Bounding H² instead of H: the Majorana–Hubbard model on a graph of six sites and six bonds

The γᵢ are Hermitian, with γᵢγⱼ + γⱼγᵢ = 2δᵢⱼ, and act on 8 states, of both fermion parities. A string is a Hermitian product such as iγ₁γ₂, and squares to 1. Enclose the lowest eigenvalue E₀ of
  (a) H = iγ₁γ₂ − iγ₂γ₃ + iγ₃γ₄ − iγ₃γ₅ − iγ₃γ₆ − iγ₅γ₆ − 2γ₂γ₃γ₅γ₆
  (b) H = −iγ₁γ₂ + 2iγ₂γ₃ + 2iγ₃γ₄ + 2iγ₃γ₅ + 2iγ₃γ₆ + 2iγ₅γ₆ + 3γ₁γ₂γ₃γ₅

Bounds are rounded outwards (lower ones down, upper ones up). Percentages come from the rounded numbers as printed.

(a) A sum Σ aP of mutually anticommuting strings squares to Σ a², so it is at least −√(Σ a²). Splitting the terms into such groups,
  iγ₁γ₂ − 2γ₂γ₃γ₅γ₆ ≥ −√(1 + 4) = −√5
  −iγ₂γ₃ + iγ₃γ₄ − iγ₃γ₅ − iγ₃γ₆ ≥ −√(1 + 1 + 1 + 1) = −2
  −iγ₅γ₆ ≥ −1
and E₀ ≥ −3 − √5 ≥ −5.2361.

In H², only commuting pairs leave cross terms:
  2(iγ₁γ₂)(iγ₃γ₄) = −2γ₁γ₂γ₃γ₄
  2(iγ₁γ₂)(−iγ₃γ₅) = 2γ₁γ₂γ₃γ₅
  2(iγ₁γ₂)(−iγ₃γ₆) = 2γ₁γ₂γ₃γ₆
  2(iγ₁γ₂)(−iγ₅γ₆) = 2γ₁γ₂γ₅γ₆
  2(−iγ₂γ₃)(−iγ₅γ₆) = −2γ₂γ₃γ₅γ₆
  2(−iγ₂γ₃)(−2γ₂γ₃γ₅γ₆) = −4iγ₅γ₆
  2(iγ₃γ₄)(−iγ₅γ₆) = 2γ₃γ₄γ₅γ₆
  2(−iγ₃γ₅)(−2γ₂γ₃γ₅γ₆) = −4iγ₂γ₆
  2(−iγ₃γ₆)(−2γ₂γ₃γ₅γ₆) = 4iγ₂γ₅
  2(−iγ₅γ₆)(−2γ₂γ₃γ₅γ₆) = −4iγ₂γ₃
So H² = 10 − 2γ₁γ₂γ₃γ₄ + 2γ₁γ₂γ₃γ₅ + 2γ₁γ₂γ₃γ₆ + 2γ₁γ₂γ₅γ₆ + 4iγ₂γ₅ − 4iγ₂γ₆ − 2γ₂γ₃γ₅γ₆ − 4iγ₅γ₆ + 2γ₃γ₄γ₅γ₆ − 4iγ₂γ₃. Shifting H cancels iγ₅γ₆ and iγ₂γ₃: (H − 2)² = 14 − 2γ₁γ₂γ₃γ₄ + 2γ₁γ₂γ₃γ₅ + 2γ₁γ₂γ₃γ₆ + 2γ₁γ₂γ₅γ₆ − 4iγ₁γ₂ + 4iγ₂γ₅ − 4iγ₂γ₆ + 6γ₂γ₃γ₅γ₆ + 2γ₃γ₄γ₅γ₆ − 4iγ₃γ₄ + 4iγ₃γ₆ + 4iγ₃γ₅.

Grouping again,
  −4iγ₁γ₂ + 4iγ₂γ₅ − 4iγ₂γ₆ ≤ √(16 + 16 + 16) = 4√3
  −4iγ₃γ₄ + 2γ₁γ₂γ₃γ₅ + 2γ₁γ₂γ₃γ₆ + 6γ₂γ₃γ₅γ₆ ≤ √(16 + 4 + 4 + 36) = 2√15
  4iγ₃γ₅ + 4iγ₃γ₆ + 2γ₁γ₂γ₅γ₆ ≤ √(16 + 16 + 4) = 6
  −2γ₁γ₂γ₃γ₄ + 2γ₃γ₄γ₅γ₆ ≤ 4 (term by term)
Thus (H − 2)² ≤ 24 + 4√3 + 2√15 and E₀ ≥ −4.2189.

For an upper bound, start from the state with iγ₁γ₂ = iγ₃γ₄ = −1, iγ₅γ₆ = 1. With c = cos θ and s = sin θ, U = exp(iθG/2) has U†PU = cP + i·sPG if P anticommutes with G. Apply U in turn for
  G = iγ₄γ₅, c₁ = 15/17, s₁ = −8/17
  G = iγ₂γ₄, c₂ = 15/17, s₂ = 8/17
  G = iγ₃γ₅, c₃ = 4/5, s₃ = −3/5
Only products of the fixed strings have nonzero means in the starting state, so ⟨iγ₁γ₂⟩ = −c₂ = −15/17, ⟨iγ₂γ₃⟩ = −c₁s₂c₃ = −96/289, ⟨iγ₃γ₄⟩ = −c₁c₂c₃ = −180/289, ⟨iγ₃γ₅⟩ = −s₁ = 8/17, ⟨iγ₃γ₆⟩ = −c₁s₃ = 9/17, ⟨iγ₅γ₆⟩ = c₁c₃ = 12/17, ⟨γ₂γ₃γ₅γ₆⟩ = s₂ = 8/17. This gives ⟨H⟩ = −15/17 + 96/289 − 180/289 − 8/17 − 9/17 − 12/17 − 2·(8/17) = −1104/289 ≤ −3.8200.

Hence −4.2189 ≤ E₀ ≤ −3.8200, a gap of 10% of the trial energy's depth below the spectrum's mean (at 0). Numerically (uncertified) E₀ ≈ −4.0374, so the upper bound has 54% of the slack.

(b) Grouping the terms,
  2iγ₂γ₃ + 2iγ₃γ₄ + 2iγ₃γ₅ ≥ −√(4 + 4 + 4) = −2√3
  3γ₁γ₂γ₃γ₅ + 2iγ₃γ₆ + 2iγ₅γ₆ ≥ −√(9 + 4 + 4) = −√17
  −iγ₁γ₂ ≥ −1
and E₀ ≥ −1 − 2√3 − √17 ≥ −8.5873.

The cross terms are
  2(−iγ₁γ₂)(2iγ₃γ₄) = 4γ₁γ₂γ₃γ₄
  2(−iγ₁γ₂)(2iγ₃γ₅) = 4γ₁γ₂γ₃γ₅
  2(−iγ₁γ₂)(2iγ₃γ₆) = 4γ₁γ₂γ₃γ₆
  2(−iγ₁γ₂)(2iγ₅γ₆) = 4γ₁γ₂γ₅γ₆
  2(−iγ₁γ₂)(3γ₁γ₂γ₃γ₅) = 6iγ₃γ₅
  2(2iγ₂γ₃)(2iγ₅γ₆) = −8γ₂γ₃γ₅γ₆
  2(2iγ₂γ₃)(3γ₁γ₂γ₃γ₅) = −12iγ₁γ₅
  2(2iγ₃γ₄)(2iγ₅γ₆) = −8γ₃γ₄γ₅γ₆
  2(2iγ₃γ₅)(3γ₁γ₂γ₃γ₅) = −12iγ₁γ₂
So H² = 30 + 4γ₁γ₂γ₃γ₄ + 4γ₁γ₂γ₃γ₅ + 4γ₁γ₂γ₃γ₆ + 4γ₁γ₂γ₅γ₆ + 6iγ₃γ₅ − 8γ₂γ₃γ₅γ₆ − 12iγ₁γ₅ − 8γ₃γ₄γ₅γ₆ − 12iγ₁γ₂. Shifting H cancels iγ₁γ₂: (H − 6)² = 66 + 4γ₁γ₂γ₃γ₄ − 32γ₁γ₂γ₃γ₅ + 4γ₁γ₂γ₃γ₆ + 4γ₁γ₂γ₅γ₆ − 18iγ₃γ₅ − 8γ₂γ₃γ₅γ₆ − 12iγ₁γ₅ − 24iγ₂γ₃ − 8γ₃γ₄γ₅γ₆ − 24iγ₃γ₄ − 24iγ₅γ₆ − 24iγ₃γ₆.

Grouping again,
  −24iγ₂γ₃ − 24iγ₃γ₄ − 18iγ₃γ₅ ≤ √(576 + 576 + 324) = 6√41
  −12iγ₁γ₅ − 8γ₂γ₃γ₅γ₆ − 8γ₃γ₄γ₅γ₆ ≤ √(144 + 64 + 64) = 4√17
  −32γ₁γ₂γ₃γ₅ − 24iγ₃γ₆ − 24iγ₅γ₆ ≤ √(1024 + 576 + 576) = 8√34
  4γ₁γ₂γ₃γ₆ + 4γ₁γ₂γ₅γ₆ ≤ √(16 + 16) = 4√2
  4γ₁γ₂γ₃γ₄ ≤ 4
Thus (H − 6)² ≤ 70 + 4√2 + 4√17 + 8√34 + 6√41 and E₀ ≥ −7.3123.

For an upper bound, start from the uniform mixture with iγ₂γ₃ = iγ₁γ₅ = −1. Apply U in turn for
  G = γ₁γ₂γ₃γ₆, c₁ = 4/5, s₁ = −3/5
  G = iγ₂γ₄, c₂ = 12/13, s₂ = −5/13
  G = iγ₂γ₆, c₃ = 12/13, s₃ = −5/13
  G = iγ₂γ₅, c₄ = 24/25, s₄ = −7/25
Then ⟨iγ₁γ₂⟩ = c₁s₄ = −28/125, ⟨iγ₂γ₃⟩ = −c₂c₃c₄ = −3456/4225, ⟨iγ₃γ₄⟩ = s₂ = −5/13, ⟨iγ₃γ₅⟩ = c₂c₃s₄ = −1008/4225, ⟨iγ₃γ₆⟩ = c₂s₃ = −60/169, ⟨iγ₅γ₆⟩ = s₁c₃c₄ = −864/1625, ⟨γ₁γ₂γ₃γ₅⟩ = −c₁c₂c₃ = −576/845. This gives ⟨H⟩ = 28/125 + 2·(−3456/4225) + 2·(−5/13) + 2·(−1008/4225) + 2·(−60/169) + 2·(−864/1625) + 3·(−576/845) ≤ −6.4767.

Hence −7.3123 ≤ E₀ ≤ −6.4767, a gap of 13% of the trial energy's depth below the spectrum's mean (at 0). Numerically E₀ ≈ −6.6881, so the lower bound has 75% of the slack.